A Schur complement for a lattice exciton on a cube

The bonds ⟨ij⟩ are 1–2, 1–4, 1–5, 2–3, 2–6, 3–4, 3–7, 4–8, 5–6, 5–8, 6–7, 7–8. An electron hops with amplitude −t and a hole with −t′. They have energy U on the same site and V on bonded sites. Enclose the lowest eigenvalue E₀ for
  (a) t = 2; t′ = 1; U = −12; V = −2
  (b) t = 2; t′ = 1; U = −3; V = 0
  (c) t = 3; t′ = 2; U = −8; V = −1
  (d) t = 1; t′ = 2; U = −6; V = 0

Bounds, including intermediate ones, are rounded outwards (lower ones down, upper ones up). Percentages come from the rounded numbers as printed.

(a) Let ψ depend on the particles' sites, in the order named. No off-diagonal element is positive, so by Perron–Frobenius some ground state is nonnegative and has every symmetry. Up to the site permutations (1 2 3 7 8 5)(4 6), (1 3)(5 7) and (1 6)(4 7), the amplitudes (with their weights) are ψ₁ on [1,1] (8), ψ₂ on [1,2] (24), ψ₃ on [1,3] (24), ψ₄ on [1,7] (8). The weight w counts the configurations that share an amplitude. H is symmetric for the squared norm Σ wψ², and ⟨H⟩ = Σ wψ(Hψ)/Σ wψ². On the amplitudes, H acts as
  (Hψ)₁ = −12ψ₁ − 9ψ₂
  (Hψ)₂ = −3ψ₁ − 2ψ₂ − 6ψ₃
  (Hψ)₃ = −6ψ₂ − 3ψ₄
  (Hψ)₄ = −9ψ₃

Single out ψ₁, which has the lowest diagonal entry. Call its index a, and write Hₐₖ for the coefficient of ψₖ in (Hψ)ₐ. The block Q of the other amplitudes has no positive off-diagonal element. So for any positive vector u, it exceeds the diagonal matrix of the ratios dₖ = (Qu)ₖ/uₖ by a sum of squares. Eliminating those amplitudes then proves H ≥ E, if E is below every dₖ and Σₖ HₐₖHₖₐ/(dₖ − E) ≤ Hₐₐ − E. With u = (1, …, 1) the ratios are −8, −9, −9, and E = −15.63 passes:
  27/(−8 + 15.63) ≤ 3.5387 ≤ −12 + 15.63 = 3.63.

With u = (8, 4, 3) the ratios are −5, −57/4, −12, and E = −14.77 passes:
  27/(−5 + 14.77) ≤ 2.7636 ≤ −12 + 14.77 = 2.77.

For an upper bound, ψ = (20, 6, 3, 2) has Hψ = (−294, −90, −42, −27) and ⟨H⟩ = (−47040 − 12960 − 3024 − 432)/(3200 + 864 + 216 + 32) = −7932/539 ≤ −14.7161. Second-order perturbation theory, Hₐₐ − Σₖ HₐₖHₖₐ/(Hₖₖ − Hₐₐ), gives −12 − 27/10 = −14.7, provably too high.

Hence −14.77 ≤ E₀ ≤ −14.7161, a gap of 2.0% of the trial energy's depth below the best unsymmetrized configuration (at −12). Numerically (uncertified) E₀ ≈ −14.7201, so the lower bound has 93% of the slack.

(b) Now
  (Hψ)₁ = −3ψ₁ − 9ψ₂
  (Hψ)₂ = −3ψ₁ − 6ψ₃
  (Hψ)₃ = −6ψ₂ − 3ψ₄
  (Hψ)₄ = −9ψ₃

Single out ψ₁. With u = (1, …, 1) the ratios are −6, −9, −9, and E = −9.91 passes:
  27/(−6 + 9.91) ≤ 6.9054 ≤ −3 + 9.91 = 6.91.

With u = (21, 19, 18) the ratios are −38/7, −180/19, −19/2, and E = −9.56 passes:
  27/(−38/7 + 9.56) ≤ 6.5353 ≤ −3 + 9.56 = 6.56.

For an upper bound, ψ = (11, 8, 7, 7) has Hψ = (−105, −75, −69, −63) and ⟨H⟩ = (−9240 − 14400 − 11592 − 3528)/(968 + 1536 + 1176 + 392) = −4845/509 ≤ −9.5186. Second-order perturbation theory gives −3 − 9 = −12, provably too low.

Hence −9.56 ≤ E₀ ≤ −9.5186, a gap of 0.64% of the trial energy's depth below the best unsymmetrized configuration (at −3). Numerically E₀ ≈ −9.5227, so the lower bound has 90% of the slack.

(c) Now
  (Hψ)₁ = −8ψ₁ − 15ψ₂
  (Hψ)₂ = −5ψ₁ − ψ₂ − 10ψ₃
  (Hψ)₃ = −10ψ₂ − 5ψ₄
  (Hψ)₄ = −15ψ₃

Single out ψ₁. With u = (1, …, 1) the ratios are −11, −15, −15, and E = −18.31 passes:
  75/(−11 + 18.31) ≤ 10.2600 ≤ −8 + 18.31 = 10.31.

For an upper bound, ψ = (13, 8, 6, 5) has Hψ = (−224, −133, −105, −90) and ⟨H⟩ = (−23296 − 25536 − 15120 − 3600)/(1352 + 1536 + 864 + 200) = −4222/247 ≤ −17.0931. Second-order perturbation theory gives −8 − 75/7 ≈ −18.714, provably too low.

Hence −18.31 ≤ E₀ ≤ −17.0931, a gap of 13% of the trial energy's depth below the best unsymmetrized configuration (at −8). Numerically E₀ ≈ −17.1026, so the lower bound has over 99% of the slack.

(d) Now
  (Hψ)₁ = −6ψ₁ − 9ψ₂
  (Hψ)₂ = −3ψ₁ − 6ψ₃
  (Hψ)₃ = −6ψ₂ − 3ψ₄
  (Hψ)₄ = −9ψ₃

Single out ψ₁. With u = (1, …, 1) the ratios are −6, −9, −9, and E = −11.22 passes:
  27/(−6 + 11.22) ≤ 5.1725 ≤ −6 + 11.22 = 5.22.

With u = (5, 4, 4) the ratios are −24/5, −21/2, −9, and E = −10.64 passes:
  27/(−24/5 + 10.64) ≤ 4.6233 ≤ −6 + 10.64 = 4.64.

For an upper bound, ψ = (16, 8, 6, 5) has Hψ = (−168, −84, −63, −54) and ⟨H⟩ = (−21504 − 16128 − 9072 − 2160)/(2048 + 1536 + 864 + 200) = −6108/581 ≤ −10.5129. Second-order perturbation theory gives −6 − 9/2 = −10.5, provably too high.

Hence −10.64 ≤ E₀ ≤ −10.5129, a gap of 2.8% of the trial energy's depth below the best unsymmetrized configuration (at −6). Numerically E₀ ≈ −10.5133, so the lower bound has over 99% of the slack.